Choosing moments to bound the energy of a C₂₂H₁₆ hydrocarbon with four hexagons in the Hubbard model

The molecule is C₂₂H₁₆, with the SMILES C=Cc1cc2ccccc2c2c(C=C)cc3ccccc3c12. Its 22 carbons, numbered in that order, have one π orbital each, and the 25 bonds are 1–2–…–14, 15–16–…–22, 3–22, 5–10, 11–22, 12–15 and 16–21. The Hamiltonian is H = −t Σ hᵢⱼ + U Σ nᵢ↑nᵢ↓, where hᵢⱼ = Σσ (c†ᵢσ cⱼσ + h.c.) hops along a bond. Here t = 1 and U = 2, so energies are in units of t.

E₀ is the lowest energy of this finite lattice model with 22 π electrons. Which of eight families of constraints raise a lower bound on it most cheaply?

Bounds are rounded outwards (lower ones down, upper ones up), and in the table of candidates, shares between 1.5% and 2% are rounded down. Unless stated otherwise, gaps and percentages come from the printed numbers.

The Hückel levels are ±2.560, ±2.171, ±1.853, ±1.802, ±1.342, ±1.247, ±1.188, ±1.094, ±0.682, ±0.653 and ±0.445, so 22 free electrons close a shell below a gap of 0.890, at a total of −30.07. With the interaction, the best determinant found, which breaks spin symmetry with |n↑ − n↓| up to 0.29, gives E₀ ≤ −19.077, and a matrix-product state of bond dimension 200 gives E₀ ≤ −20.585. Their difference, 1.508, serves as the correlation energy.

A ground state makes the matrix ⟨A†B⟩ positive semidefinite for A, B in any list of operators, and has ⟨A†(Σnᵢ − 22)⟩ = 0, so the least ⟨H⟩ under these conditions is a lower bound. The first list has 1, cᵢσ, nᵢ, nᵢ↑nᵢ↓, cᵢ↑cᵢ↓, the spins Sᵢ and their adjoints. Averaging over spin rotations, particle–hole conjugation and the twofold symmetry of H leaves 561 unknown moments, and the bound is −30.074, which up to rounding is no better than dropping the interaction. No state has the optimal moments found. They make atom 2 empty, single and double with probabilities p₀ = 0.000, p₁ = 1.000 and p₂ = 0.000, for which Cauchy–Schwarz limits √(⟨h₁₂⟩² + ⟨h₂₃⟩²) to √(8p₁)(√p₀ + √p₂) = 0.00, yet they have √(1.805² + 0.841²) = 1.99.

At atom 3 the equations of motion are
  [c₃↑, H] = −c₂↑ − c₄↑ − c₂₂↑ + 2n₃↓c₃↑,
  [n₃↓c₃↑, H] = 2n₃↓c₃↑ − (n₃↓c₂↑ − S⁻₃c₂↓ + c†₂↓c₃↑c₃↓) − (n₃↓c₄↑ − S⁻₃c₄↓ + c†₄↓c₃↑c₃↓) − (n₃↓c₂₂↑ − S⁻₃c₂₂↓ + c†₂₂↓c₃↑c₃↓).
They suggest some of these eight candidates, each taken together with adjoints, spin-rotated images and i ↔ j:
- Hubbard operators: nᵢ↓cᵢ↑ on the 22 atoms
- bond hops: c†ᵢσ cⱼσ′ on the 25 bonds
- bond pairs: cᵢσ cⱼσ′ on the 25 bonds
- spin-dressed electrons: Sᶻᵢcⱼ↑ + S⁻ᵢcⱼ↓ on the 25 bonds
- charge-dressed electrons: nᵢcⱼ↑ on the 25 bonds
- electron triples: cᵢ↑cᵢ↓cⱼ↑ on the 25 bonds
- assisted hops: Σσ (nᵢ,−σ − ½)c†ᵢσ cⱼσ on the 25 bonds
- two-site density matrices: ρ ⪰ 0 on the 25 bonds

Each round tries every candidate left. The table gives the share of the remaining gap that it closes, and in brackets the moments that it adds. Of those that close at least 2% and a third of the round's largest share, the best per added moment is kept. A row ends when its family is kept, and too large means over 3500 moments. Nothing tried in round 6 reaches 2%, so we stop there. Figures for sets whose bounds aren't printed use unrounded values.

candidate | round 1 | round 2 | round 3 | round 4 | round 5 | round 6
Hubbard operators | 91% (176) | 87% (163)
bond hops | 78% (856) | 68% (856) | 1.8% (856) | 5% (838)
bond pairs | 42% (312) | 24% (312) | 0% (312) | 0% (294) | 2% (276)
spin-dressed electrons | 0% (557) | 42% (544) | 54% (794)
charge-dressed electrons | 56% (557) | 37% (544) | 22% (794) | 6% (1322) | too large | too large
electron triples | 0% (343) | 7% (330) | 0% (330) | 0% (330) | 0.5% (312) | <0.1% (312)
assisted hops | 39% (1701) | 25% (1688) | 0% (1688) | 0% (1688) | too large | too large
two-site density matrices | 31% (13)

round | added | moments | largest block | seconds for the kept set | E₀ ≥ | gap/correlation energy
1 | two-site density matrices | 574 | 12 | 0.7 | −27.126 | 434%
2 | Hubbard operators | 737 | 22 | 0.7 | −21.461 | 58%
3 | spin-dressed electrons | 1531 | 47 | 2.5 | −20.988 | 27%
4 | bond hops | 2369 | 47 | 9.2 | −20.967 | 25%
5 | bond pairs | 2645 | 47 | 8.8 | −20.959 | 25%

The spin-dressed electrons work together with the two-site density matrices: they raise the bound by under 0.001 in round 1, but by 2.717 in round 2. Once the Hubbard operators are in, the gain from bond hops falls from 4.442 to 0.017. Leaving one family out of the final set multiplies its gap by 1.01 (two-site density matrices), 2.2 (Hubbard operators), 2.3 (spin-dressed electrons), 1.08 (bond hops) and 1.02 (bond pairs).

Here are some uncertified moments of the optima found, beside the symmetry-averaged trial state's. Some spin correlations are left out.

moment | round 1 | round 2 | round 5 | trial state
⟨n₁↑n₁↓⟩ | 0.103 | 0.117 | 0.137 | 0.144
⟨n₂↑n₂↓⟩ | 0.103 | 0.152 | 0.162 | 0.164
⟨n₃↑n₃↓⟩ | 0.047 | 0.160 | 0.180 | 0.192
⟨n₄↑n₄↓⟩ | 0.047 | 0.134 | 0.159 | 0.177
⟨n₅↑n₅↓⟩ | 0.046 | 0.168 | 0.185 | 0.198
⟨n₆↑n₆↓⟩ | 0.063 | 0.144 | 0.164 | 0.179
⟨n₇↑n₇↓⟩ | 0.063 | 0.153 | 0.169 | 0.181
⟨h₁₂⟩ | 1.617 | 1.570 | 1.615 | 1.650
⟨h₂₃⟩ | 1.105 | 0.892 | 0.826 | 0.781
⟨h₃₄⟩ | 1.162 | 1.187 | 1.256 | 1.315
⟨h₃,₂₂⟩ | 1.032 | 0.945 | 0.957 | 0.939
⟨h₄₅⟩ | 1.159 | 1.055 | 1.043 | 1.010
⟨h₅₆⟩ | 1.142 | 1.063 | 1.074 | 1.072
⟨h₅,₁₀⟩ | 0.999 | 0.981 | 1.004 | 1.049
⟨S₁·S₂⟩ | – | – | −0.444 | −0.452
⟨S₂·S₃⟩ | – | – | −0.118 | −0.090
⟨S₃·S₄⟩ | – | – | −0.260 | −0.260
⟨S₃·S₂₂⟩ | – | – | −0.148 | −0.122
⟨S₄·S₅⟩ | – | – | −0.177 | −0.146
⟨S₅·S₆⟩ | – | – | −0.185 | −0.166

With the multipliers checked in interval arithmetic, the families kept give −20.959 ≤ E₀ ≤ −20.585. For other values of U, here is the bracket with the first list and Hubbard operators, and the share of it that one more family closes. Families that would need 1800 moments or more in the original model are left out.

U | 1 | 4 | 8 | 16
E₀ ≤ | −24.921 | −14.105 | −7.939 | −4.120
E₀ ≥ | −25.212 | −16.223 | −10.513 | −5.920
bond hops | 0% | 1% | 1% | 1%
bond pairs | 0% | 0% | 0% | 0%
spin-dressed electrons | 47% | 50% | 50% | 54%
charge-dressed electrons | 22% | 19% | 19% | 16%
electron triples | 0% | 0% | 0% | 0%
two-site density matrices | 0% | 0% | 0% | 0%